Building the Kantorovich potential of five electrons on 9 sites of a honeycomb lattice

A finite lattice model has five electrons, at most one per site. Along two unit vectors at 60°, the sites are A (4,0), B (2,1), C (4,1), D (2,2), E (3,2), F (0,3), G (1,3), H (3,3), J (2,4):

       A
    B   C
     D E
  F G   H
       J

The softened Coulomb pair energy 240/(r + 1) is rounded to w = 120, 88, 80, 66, 60, 54, 52 at squared distances r² = 1, 3, 4, 7, 9, 12, 13. The mean occupations are ρ = A 0.4, B 0.8, C 0.4, D 0.8, E 0.4, F 0.8, G 0.8, H 0.2, J 0.4. A plan is a mixture of configurations (lists of occupied sites) with these means, and V is the least mean repulsion of any plan. No quantum state with these occupations has less.

The pair energies are
   B   C   D   E  F   G   H   J
A 88 120  80  88 52  60  66  54
B     80 120  88 80  88  66  60
C         88 120 54  66  88  66
D            120 88 120  88  80
E                66  88 120  88
F                   120  60  66
G                        80  88
H                           120

Given any potential u on the sites, call a configuration's repulsion minus its sum of u its net energy. If c is the lowest of the 126 net energies, averaging gives V ≥ c + Σ u_i ρ_i. Start from the Hartree potential Σ_{j≠i} w_ij ρ_j, rounded: u = A 342, B 370, C 370, D 427, E 432, F 338, G 399, H 393, J 342. The lowest are ABEGH, ADEFH, AEFGH, with c = 832 − 342 − 370 − 432 − 399 − 393 = −1104, so V ≥ −1104 + 1900.2 = 796.2.

If every lowest configuration has at most k electrons in a set S, but ρ(S) > k, raising u on S by δ gains δ(ρ(S) − k), until a fuller configuration ties. Each step scans many sets for an S with a large gain. It lists the configurations that are lowest, then one that ties with them soonest and its present net energy.
1. S = BDFG has ρ = 3.2 but gets 2 from ABEGH, ADEFH, AEFGH. BCFGH has 3 there, at 782 − 370 − 370 − 338 − 399 − 393 = −1088, so δ = 16. Now u = (342, 386, 370, 443, 432, 354, 415, 393, 342), c = −1136, V ≥ 815.4.
2. S = BDFGJ has ρ = 3.6 but gets at most 3 from ABEGH, ADEFH, AEFGH, BCFGH. BCDFJ has 4 there, at 782 − 386 − 370 − 443 − 354 − 342 = −1113, so δ = 23. Now u = (342, 409, 370, 466, 432, 377, 438, 393, 365), c = −1205, V ≥ 829.2.
3. S = ABCDEFG has ρ = 4.4 but gets 4 from BCDFJ, BCFGH. ABEFG has 5 there, at 818 − 342 − 409 − 432 − 377 − 438 = −1180, so δ = 25. Now u = (367, 434, 395, 491, 457, 402, 463, 393, 365), c = −1305, V ≥ 839.2.
4. S = BDG has ρ = 2.4 but gets 2 from ABEFG, BCDFJ, BCFGH. ABDGH has 3 there, at 856 − 367 − 434 − 491 − 463 − 393 = −1292, so δ = 13. Now u = (367, 447, 395, 504, 457, 402, 476, 393, 365), c = −1331, V ≥ 844.4.
5. S = BDEFGHJ has ρ = 4.2 but gets 4 from ABDGH, ABEFG, BCDFJ, BCDGH, BCDGJ, BCFGH. BDEFJ has 5 there, at 856 − 447 − 504 − 457 − 402 − 365 = −1319, so δ = 12. Now u = (367, 459, 395, 516, 469, 414, 488, 405, 377), c = −1379, V ≥ 846.8.
6. S = BDFG has ρ = 3.2 but gets 3 from ABDGH, ABEFG, BCDFJ, BCDGH, BCDGJ, BCFGH, BDEFJ, BEFGH. BDFGH has 4 there, at 910 − 459 − 516 − 414 − 488 − 405 = −1372, so δ = 7. Now u = (367, 466, 395, 523, 469, 421, 495, 405, 377), c = −1400, V ≥ 848.2.
7. S = CDEFG has ρ = 3.2 but gets at most 3 from ABDGH, ABEFG, BCDFJ, BCDGH, BCDGJ, BCFGH, BDEFJ, BDFGH, BEFGH. BCDFG has 4 there, at 904 − 466 − 395 − 523 − 421 − 495 = −1396, so δ = 4. Now u = (367, 466, 399, 527, 473, 425, 499, 405, 377), c = −1412, V ≥ 849.
8. S = AD has ρ = 1.2 but gets at most 1 from ABEFG, BCDFG, BCDFJ, BCDGH, BCDGJ, BCEFG, BCFGH, BDEFG, BDEFJ, BDFGH, BEFGH. ADEFG has 2 there, at 882 − 367 − 527 − 473 − 425 − 499 = −1409, so δ = 3. Now u = (370, 466, 399, 530, 473, 425, 499, 405, 377), c = −1415, V ≥ 849.6.

The lowest configurations can now be mixed into ρ, and such a plan attains the bound:
probability | configuration | repulsion | sum of u
0.2 | ABEFG | 88 + 88 + 52 + 60 + 88 + 80 + 88 + 66 + 88 + 120 = 818 | 2233
0.2 | ADEFG | 80 + 88 + 52 + 60 + 120 + 88 + 120 + 66 + 88 + 120 = 882 | 2297
0.2 | BCDFJ | 80 + 120 + 80 + 60 + 88 + 54 + 66 + 88 + 80 + 66 = 782 | 2197
0.2 | BCDGJ | 80 + 120 + 88 + 60 + 88 + 66 + 66 + 120 + 80 + 88 = 856 | 2271
0.2 | BDFGH | 120 + 80 + 88 + 66 + 88 + 120 + 88 + 120 + 60 + 80 = 910 | 2325
Hence V = 0.2·818 + 0.2·882 + 0.2·782 + 0.2·856 + 0.2·910 = 849.6, which is 100.64 below the mean field, Σ_{i<j} w_ij ρ_i ρ_j = 950.24. Relative to that 100.64, the gap was 53% initially, 20% after step 2, 5.2% after step 4, 1.4% after step 6 and 0.60% after step 7.